Casimir bounds for Fe₆Ni as an open chain of 7

Sites 1, 2, 3, 5, 6, 7 are Fe³⁺ (s = 5/2); site 4 is Ni²⁺ (s = 1). H = Σ J Sᵢ·Sⱼ over 6 bonds (model values, cm⁻¹):
J = 60 on 1–2, 2–3, 5–6, 6–7
J = 40 on 3–4, 4–5
Bound E₀, the lowest of its 139,968 energies, by splitting H into solvable pieces.

Bounds are rounded outwards (lower ones down, upper ones up). Gaps, the slack and its shares come from the printed numbers.

If H is a sum of pieces, E₀ is at least the sum of their lowest eigenvalues. S(A) sums the spins on the sites A, so S(A)² = Σ s(s+1) + 2Σ Sᵢ·Sⱼ. Two such spins of sizes a and b, coupled to c (written a ⊗ b → c), have S(A)·S(B) = [c(c+1) − a(a+1) − b(b+1)]/2. Images are under (1 7)(2 6)(3 5).

Minimizing each bond, E₀ ≥ −4×60×(5/2)×(5/2 + 1) − 2×40×1×(5/2 + 1) = −2380. That would need S₂·S(1,3) = −2×8.75 = −17.5, below its minimum −15.

A star is a site with some of its neighbours. A linear program shares the couplings among stars:
  60 S₂·S(1,3) ≥ −60×(5/2)×(5 + 1) = −900; likewise S₆·S(5,7)
  40 S₄·S(3,5) ≥ −40×1×(5 + 1) = −240
So E₀ ≥ −2×900 − 240 = −2040.

Any state's mean energy bounds E₀ from above. A collinear state with 2, 4, 6 down satisfies every bond and gives −4×375 − 2×100 = −1700. In a coupled state Sᵢ acts as gᵢS(A) (projection theorem), with g = 1 at first. Joining A to B adds the energy K times the product S(A)·S(B), where K = Σ J gᵢgⱼ over the bonds between them:
  Align S(1,3) to 5: g = 1/2.
  Align S(5,7) to 5: g = 1/2.
  S(5,7) with S₆, 5 ⊗ 5/2 → 5/2: product (8.75 − 30 − 8.75)/2 = −15, K = 2×60×(1/2) = 60, energy −900; g scales by (30 − 15)/8.75 = 12/7 and −5/7.
  S(1,3) with S₂, 5 ⊗ 5/2 → 5/2: product (8.75 − 30 − 8.75)/2 = −15, K = 2×60×(1/2) = 60, energy −900; g scales by (30 − 15)/8.75 = 12/7 and −5/7.
  S(1,2,3) with S(5,6,7), 5/2 ⊗ 5/2 → 5: product (30 − 8.75 − 8.75)/2 = 6.25, K = 0, energy 0; g scales by 1/2 and 1/2.
  S(1,2,3,5,6,7) with S₄, 5 ⊗ 1 → 4: product (20 − 30 − 2)/2 = −6, K = 2×40×(3/7) = 240/7, energy −1440/7.
So E₀ ≤ −2×900 − 1440/7 = −14040/7, with S = 4.

method | certified E₀ | relative gap to −2018.9
6 bonds | ≥ −2380.0 | 18%
+ 5 stars | ≥ −2040.0 | 1.0%
+ mixtures of S(A)², S(B)², S(A)·S(B) (0.1 s) | ≥ −2040.0 | 1.0%
SDP, ⟨O†O⟩ ≥ 0 for O linear in the spins (12 moments, <0.1 s) | ≥ −2434.7 | 21%
SDP, O quadratic (135 moments, <0.1 s) | ≥ −2020.9 | 0.099%
collinear | ≤ −1700.0 | 16%
coupled | ≤ −2005.7 | 0.65%
matrix-product state (40 multiplets kept, S = 4, 0.9 s) | ≤ −2018.9 | 0

Uncertified ⟨Sᵢ·Sⱼ⟩, averaged over images, in the matrix-product state (coupled state in brackets): −7.58 (−7.50) on 1–2, −7.36 (−7.50) on 2–3, −2.82 (−2.57) on 3–4. The last split's slack, −2018.9 + 2040 = 21.1, divides among its pieces by how far their means in that state (from unrounded correlations) exceed their minima:
piece | mean | minimum | share with images
40 S₄·S(3,5) | −225.9 | −240 | 67%
60 S₂·S(1,3) | −896.5 | −900 | 33%